The Hartree–Fock weight in alane, from energy moments

Alane, AlH₃, is trigonal planar, in the yz plane with one bond along z. It has Al–H = 1.59 Å. Ĥ is the Coulomb Hamiltonian of 6 electrons (10 more are frozen) in 7 orbitals: 3a₁′² 2e′⁴ of Hartree–Fock (RHF) in cc-pVDZ, and the 4 virtual combinations closest to the STO-3G space. Its rounded integrals define a finite-basis problem, not the continuum one. Energies are in mEh, with totals counted from E(RHF) = −243.632 Eh. The Fock levels are 3a₁′ −569 (52% on H), 2e′ −430 (70% on H), 2a₂″ 186 (100% on Al), 4a₁′ 353 (52% on Al) and 3e′ 524 (70% on Al). Percentages are uncertified weights of orbitals on sets of like atoms and, below, of vectors in excitations i → a of the RHF determinant (only the largest are listed).

ψ is the lowest of 152 ¹A₁ states (in C₂v), with energy E₀. Bound w = |⟨Φ|ψ⟩|², for the RHF determinant Φ, from its Lanczos coefficients a_k (diagonal) and b_k, which encode its energy moments, and a sharp floor under the second level. Bounds are rounded outwards. Widths are taken from the printed bounds; other table entries, intermediate steps and diagnostics use unrounded values.

As exceptions, (V/D)², the share of the variance and the share of the slack come from the printed numbers.

The second ¹A₁ level (82% 2e′ → 4a₁′), rounded down, is β = 487. A verified Cholesky factorization of Ĥ − β plus a rank-one term proves that only ψ lies below it (this step needs the whole matrix, and is not timed below). So w is Φ's whole weight below 487. These are the heaviest excitations in ψ, each with the norm V and mean energy D of its part of ĤΦ, and the first-order weight (V/D)² (all uncertified):
excitation | coupling V | energy D | (V/D)² | weight in ψ
3a₁′ 2e′ → 4a₁′ 3e′ | 110 | 1465 | 0.0056 | 0.0086
2e′² → 4a₁′² | 78 | 1137 | 0.0047 | 0.0066
2e′² → 3e′² | 96 | 1390 | 0.0048 | 0.0054
2e′² → 4a₁′ 3e′ | 77 | 1270 | 0.0037 | 0.0051
3a₁′² → 2a₂″² | 45 | 1023 | 0.0019 | 0.0018

Their V² make up 84% of the variance, b₁² = 204.57². With a₁ = 0, Cantelli's inequality gives w ≥ 487²/(487² + 204.57²) ≈ 0.850. Next, a₂ = 1203.20, so the Ritz values are 601.6 ∓ √(601.6² + 204.57²) = −33.83 and 1237.03. As E₀ is below the first, averaging (Ĥ − 1237.03)² in Φ gives w ≤ (204.57² + 1237.03²)/1270.86² ≈ 0.974 (Gauss). For the other side, the pivots of the Lanczos matrix minus β start from d₁ = −487, with d₂ = 1203.20 − 487 + 204.57²/487 = 802.1. Closing the chain with a* = β + b₂²/d₂ = 487 + 341.52²/802.1 = 632.4 makes β an eigenvalue, with the levels −39.2, 487 and 1387.8 (Gauss–Radau) and the lowest eigenvector (1, −0.1914, 0.0973). No spectrum with these moments has less weight below β (Chebyshev–Markov–Stieltjes), so w ≥ 1/(1 + 0.1914² + 0.0973²) ≈ 0.955.

Repeating this for 6 steps (1 ms to find a_k and b_k), the lowest levels also enclose E₀ (Lehmann, Ritz). The last column uses the uncertified w = 0.96879:
k | a_k | b_k | d_k | a* | E₀ ≥ | E₀ ≤ | w ≥ | w ≤ | width/(1 − w)
1 | 0 | 205 | −487 | 401 | −86.0 | 0 | 0.850 | 1 | 4.8
2 | 1203 | 342 | 802 | 632 | −39.2 | −33.8 | 0.955 | 0.974 | 0.61
3 | 1932 | 662 | 1300 | 824 | −36.10 | −35.48 | 0.9672 | 0.9700 | 0.090
4 | 1903 | 919 | 1080 | 1269 | −35.85 | −35.71 | 0.96844 | 0.96921 | 0.025
5 | 2311 | 938 | 1042 | 1332 | −35.803 | −35.770 | 0.96870 | 0.96893 | 0.0074
6 | 2086 | 736 | 754 | 1205 | −35.7941 | −35.7878 | 0.968766 | 0.968818 | 0.0017

At k = 3, 57% of the slack is in the lower bound, whose spectrum puts 0.0063 at 487. The true second level has no weight, and the heaviest excited levels have 0.0057 at 1028 (23% 3a₁′² → 2a₂″²), 0.0038 at 1065 (23% 2e′² → 2a₂″²) and 0.0078 at 1111 (34% 2e′² → 4a₁′ 3e′), uncertified. Lowering β to 226 or 69 would leave w ≥ 0.9620 or 0.932. Knowing E₀ = −35.79 would give Eckart's w ≥ 487/522.79 ≈ 0.931, and Gordon's w ≤ 1/(1 + (35.79/204.57)²) ≈ 0.971, and then [0.9668, 0.9692] at k = 2, [0.96858, 0.96887] at k = 3 and [0.968745, 0.968808] at k = 4.

Varying Al–H, with new orbitals each time:
Al–H | b₁ | a₂ | b₂ | β | w ≥ (Cantelli) | w at k = 2 | w later | heaviest excitation
1.40 Å | 201 | 1416 | 349 | 600 | 0.899 | [0.9715, 0.9810] | [0.9776, 0.9791] at k = 3 | 0.57% 3a₁′ 2e′ → 4a₁′ 3e′
1.59 Å | 205 | 1203 | 342 | 487 | 0.850 | [0.955, 0.974] | [0.9672, 0.9700] at k = 3 | 0.86% 3a₁′ 2e′ → 4a₁′ 3e′
1.90 Å | 212 | 918 | 348 | 320 | 0.694 | [0.899, 0.954] | [0.9392, 0.9422] at k = 4 | 1.6% 3a₁′ 2e′ → 4a₁′ 3e′
2.10 Å | 216 | 774 | 355 | 225 | 0.519 | [0.823, 0.937] | [0.9100, 0.9125] at k = 5 | 2.7% 2e′² → 4a₁′²
2.50 Å | 224 | 571 | 372 | 68 | 0.084 | [0.476, 0.894] | [0.8145, 0.8181] at k = 7 | 7.4% 2e′² → 4a₁′²

So w falls at each step from 1.40 Å to 2.50 Å.